Magnetization steps of spins 3/2 on a pair of 6-rings joined through a linking site

All 13 sites have spin s = 3/2. H = Σ J Sᵢ·Sⱼ over 14 bonds:
J = 3 on 1–13, 7–13
J = 1 on 1–2, 1–6, 2–3, 3–4, 4–5, 5–6, 7–8, 7–12, 8–9, 9–10, 10–11, 11–12
Bound the lowest energy E(S) of each total spin. With M the total Sᶻ, which M are provably the ground state's in H − hM?

Bounds on E(S) are rounded outwards (lower ones down, upper ones up), and the largest ε is rounded up. Gaps, steps and percentages come from the printed numbers.

The polarized state has E(39/2) = 12×2.25 + 2×6.75 = 40.5. A magnon Σ uᵢS⁻ᵢ lowers this by ε if εuᵢ = Σⱼ J sⱼ(uᵢ − uⱼ). Here Σⱼ J sⱼ is 7.5 on {1,7}, 3 on {2…6,8…12} and 9 on {13}, which leads to ε(ε − 3/2)²(ε − 9/2)²(ε⁴ − (33/2)ε³ + (333/4)ε² − (1053/8)ε + 243/8)(ε⁴ − (51/2)ε³ + (765/4)ε² − (4131/8)ε + 3159/8) = 0. The largest ε is the top root of ε⁴ − (51/2)ε³ + (765/4)ε² − (4131/8)ε + 3159/8, just under 14.8317. With each spin split into 2s spins 1/2, magnons are bosons whose hard cores and SᶻSᶻ repulsion (J > 0) only raise the energy, so E(39/2 − k) ≥ 40.5 − 14.8317k, and ε is the saturation field.

For S = 35/2, split H − 11M into solvable pieces, whose minima add up to a lower bound. S(A) sums the spins on the sites A, and a ⊗ b → c gives the sizes of two spins and of their sum. M′ is a piece's own M:
  2.25 S₁·S₁₃ − 4.5M′ is least at 3/2 ⊗ 3/2 → 1: 2.25×(−2.75) − 4.5×1 = −10.6875; likewise S₇·S₁₃
  0.5 S₂·S₃ − 3.25M′ is least at 3/2 ⊗ 3/2 → 3: 0.5×2.25 − 3.25×3 = −8.625; likewise S₅·S₆, S₈·S₉ and S₁₁·S₁₂
  S₁·S(2,6) − 4.5M′ is least at 3/2 ⊗ 3 → 7/2: 0 − 4.5×(7/2) = −15.75; likewise S₇·S(8,12)
  0.5 S₃·S(2,4) − 3.25M′ is least at 3/2 ⊗ 3 → 9/2: 0.5×4.5 − 3.25×(9/2) = −12.375; likewise S₅·S(4,6), S₉·S(8,10) and S₁₁·S(10,12)
  0.5 S₄·S(3,5) − 4.5M′ is least at 3/2 ⊗ 3 → 9/2: 0.5×4.5 − 4.5×(9/2) = −18; likewise S₁₀·S(9,11)
  0.75 S₁₃·S(1,7) − 2M′ is least at 3/2 ⊗ 3 → 5/2: 0.75×(−3.5) − 2×(5/2) = −7.625
Bonds in several pieces get their full J: 2.25 + 0.75 = 3 on 1–13; 2×0.5 = 1 on 2–3, 3–4 (and bonds equivalent by symmetry). The pieces' fields total 2×4.5 + 2 = 11 on 1, 7, 13; 4.5 + 2×3.25 = 11 on 2…6, 8…12. The sum is −2×10.6875 − 4×8.625 − 2×15.75 − 4×12.375 − 2×18 − 7.625 = −180.5, so at M = S, E(S) ≥ −180.5 + 11S.

A moment bound minimizes ⟨H⟩ requiring only ⟨O†O⟩ ≥ 0 for spin polynomials O of a given degree (at degree 3, scalars and vectors on connected sites), and that S² acts as S(S+1) in the moments used. From degree 2 it also uses two facts about a sector's lowest state: ⟨[H, Sᵢ·Sⱼ×Sₖ]⟩ = 0, and ⟨[O, [H, O]]⟩ ≥ 0 for O = Σ c Sᵢ·Sⱼ. At S = 35/2 the sizes are 23 (<0.1 s), 632 (0.7 s) and 1169 (2 s) moments. Certified bounds on E(S), with the pieces retuned for each S:
S | multiplets | magnons ≥ | pieces ≥ | degree 1 ≥ | degree 2 ≥ | degree 3 ≥ | trial ≤
37/2 | 12 | 25.668 | 24.750 | −3.456 | 25.624 | 25.668 | 25.669
35/2 | 78 | 10.836 | 12.000 | −10.410 | 13.765 | 13.891 | 13.901
33/2 | 364 | −3.996 | 1.500 | −16.900 | 4.857 | 5.100 | 5.133
31/2 | 1352 | −18.827 | −5.188 | −22.959 | −1.918 | −1.557 | −1.464
29/2 | 4212 | −33.659 | −11.500 | −28.605 | −8.038 | −7.568 | −7.403
27/2 | 11,362 | −48.491 | −17.500 | −33.847 | −13.686 | −13.186 | −12.967
25/2 | 27,092 | −63.322 | −23.500 | −38.694 | −18.907 | −18.409 | −18.165
23/2 | 57,915 | −78.154 | −29.500 | −43.151 | −23.716 | −23.230 | −22.956
21/2 | 112,112 | −92.986 | −34.697 | −47.226 | −28.123 | −27.657 | −27.369
19/2 | 197,912 | −107.817 | −38.700 | −50.922 | −32.129 | −31.688 | −31.399
17/2 | 320,112 | −122.649 | −42.700 | −54.246 | −35.740 | −35.328 | −35.032
15/2 | 475,696 | −137.481 | −46.700 | −57.203 | −38.959 | −38.578 | −38.291
13/2 | 649,936 | −152.313 | −50.536 | −59.798 | −41.793 | −41.446 | −41.163
11/2 | 815,112 | −167.144 | −52.500 | −62.036 | −44.245 | −43.936 | −43.668
9/2 | 933,712 | −181.976 | −52.500 | −63.921 | −46.322 | −46.050 | −45.800
7/2 | 966,602 | −196.808 | −52.500 | −65.459 | −48.024 | −47.787 | −47.572
5/2 | 884,520 | −211.639 | −52.500 | −66.651 | −49.345 | −49.140 | −48.971
3/2 | 679,172 | −226.471 | −52.500 | −67.501 | −50.229 | −50.061 | −50.014
1/2 | 369,512 | −241.303 | −52.500 | −65.832 | −49.319 | −49.097 | −48.971

Relative to the spectrum's width, about 40.5 + 50.014 = 90.514, the worst gaps to the trial energies are 212% for magnons (at S = 1/2), 10% for pieces (at S = 13/2), 32% for degree 1 (at S = 37/2), 0.84% for degree 2 (at S = 23/2) and 0.33% for degree 3 (at S = 17/2).

M = S is lowest wherever its trial energy − hS is below the lower bound − hS′ of every other spin S′. That proves these steps below saturation:
  M = 3/2 between h = 0 and −49.14 + 50.014 = 0.874
  M = 5/2 between h = −48.971 + 50.061 = 1.09 and −47.787 + 48.971 = 1.184
  M = 29/2 between h = −7.403 + 13.186 = 5.783 and −1.557 + 7.403 = 5.846
  M = 31/2 between h = −1.464 + 7.568 = 6.104 and 5.1 + 1.464 = 6.564
  M = 33/2 between h = 5.133 + 1.557 = 6.69 and 13.891 − 5.133 = 8.758
  M = 35/2 between h = 13.901 − 5.1 = 8.801 and 25.668 − 13.901 = 11.767
  M = 37/2 between h = 25.669 − 13.891 = 11.778 and 40.5 − 25.669 = 14.831
The widest of these, at 37/39 of the full M, spans 21% of the saturation field. With the upper and lower bounds swapped, the same test shows that S = 1/2 is never lowest at any h ≥ 0. The table leaves M = 7/2, 9/2, 11/2, 13/2, 15/2, 17/2, 19/2, 21/2, 23/2, 25/2 and 27/2 undecided. The graph is bipartite, so Lieb–Mattis gives S = 3/2 at h = 0 without any numerics.